A spin glass with local fields on the square tube, repeating every 20 sites

The infinite square tube consists of the integer points (x, y, z) with y and z each 0 or 1, with metric R² = x² + y² + z². Spins σ = ±1 have H = −Σ J σσ′ − Σ η σ, with bonds on the pairs at R² = 1. The couplings have period (5,0,0). A cell's sites are a (0,0,0), b (1,0,0), c (2,0,0), d (3,0,0), e (4,0,0), f (0,1,0), g (1,1,0), h (2,1,0), i (3,1,0), j (4,1,0), k (0,0,1), l (1,0,1), m (2,0,1), n (3,0,1), o (4,0,1), p (0,1,1), q (1,1,1), r (2,1,1), s (3,1,1), t (4,1,1). Two letters name a bond, which may cross into the next cell. Unless listed, J = 1 and η = 0.

Sample 1: J = −1 on ej, kl, ko, mr, pt; η = 1 on f, n, q, s; η = −2 on a, i, j, l, p, r; η = 2 on d.
Sample 2: J = −1 on bg, ko, ns, qr; η = −1 on h; η = 1 on f, o; η = −2 on r; η = 2 on k.
Sample 3: J = −1 on kp, lm, ns; η = 1 on p; η = −2 on c, f, g, o; η = 2 on e, j, q, t.
Sample 4: J = −1 on ab, cd, gq, ot; η = −2 on b; η = 2 on g.

Bound each sample's ground-state energy per cell, E₀, over all configurations of the infinite lattice.

Per cell, E = −S + 2W, where S is the sum of the strengths |J| and |η|, and W is that sum over the broken (positive) terms. A loop with a negative product of J, or a path [a…b] with a negative product of J and its two end fields, must break one of these terms. If such loops and paths are weighted so that those through each term add to at most its strength, their total weight is at most W. Those tried here repeat no letter, paths have at most 6 terms, and loops must close in the infinite lattice.

Sample 1 has S = 58. Its shortest candidates have 3 terms ([af], [di], [fj], [fp], [is], [lq], [pq], [qr], [rs]), and the best weights give W ≥ 4. Breaking di, f, q, s in every cell (a single letter is a field) would pay for these, but gives ablk no break. Allowing up to 4, 5 terms (33, 92 candidates) gives 9, 11.
The certificate puts weight 1 on [af], [qr], [rs], aeok, chrm, deji, klqp, [isn], [jtp], [dnml], [dcbl]. So E₀ ≥ −58 + 2·11 = −36.
Setting σ = +1 only on k breaks ak, ej, kp, mr, pt, d, f, n, q, s, so W = 11 and E₀ = −36. The shortest loops and paths proved 36% of W. A ground state can break terms with spare strength only at zero density, and here these are ab, bg, fg, fj, fp, gh, gq, hi, no, ot, st, a, i, j, p.

Sample 2 has S = 47. Its shortest candidate has 3 terms ([ko]), and the best weights give W ≥ 1. Breaking ko in every cell would pay for it, but gives abgf no break. Allowing up to 4, 5 terms (12, 20 candidates) gives 9/2, 7.
The certificate puts weight 1 on abgf, aeok, disn, ghrq, [fjih], [klmr], [otsr]. So E₀ ≥ −47 + 2·7 = −33.
Setting σ = +1 on the whole cell breaks bg, ko, ns, qr, h, r, so W = 7 and E₀ = −33. The shortest loops and paths proved 14% of W. Strength is spare on bc, bl, cd, ch, cm, de, ej, fp, jt, kp, lq, mn, no, pq, pt, k.

Sample 3 has S = 57. Its shortest candidates have 3 terms ([eo], [fj], [fp], [gq], [ot]), and the best weights give W ≥ 5. Breaking eo, fj, fp, gq, ot in every cell would pay for these, but gives bcml no break. Allowing up to 4, 5 terms (26, 60 candidates) gives 10, 11.
The certificate puts weight 1 on [eo], [fp], [fj], [gq], [ot], bcml, klqp, mnsr, [cde], [chrq], [ghij]. So E₀ ≥ −57 + 2·11 = −35.
Setting σ = +1 on the whole cell breaks kp, lm, ns, c, f, g, o, so W = 11 and E₀ = −35. The shortest loops and paths proved 45% of W. Strength is spare on ab, ae, af, ak, bg, di, dn, ej, fg, is, jt, ko, no, pt, st, t.

Sample 4 has S = 44. Its shortest candidate has 3 terms ([bg]), and the best weights give W ≥ 1. Breaking bg in every cell would pay for it, but gives ablk no break. Allowing up to 4, 5 terms (11, 12 candidates) gives 5, 6.
The certificate puts weight 1 on [bg], ablk, cdnm, fgqp, kotp, [bchg]. So E₀ ≥ −44 + 2·6 = −32.
Setting σ = +1 on the whole cell breaks ab, cd, gq, ot, b, so W = 6 and E₀ = −32. The shortest loops and paths proved 17% of W. Strength is spare on ae, af, de, di, ej, eo, fj, hi, hr, ij, is, jt, lm, lq, mr, no, ns, qr, rs, st.

All this took 3 s.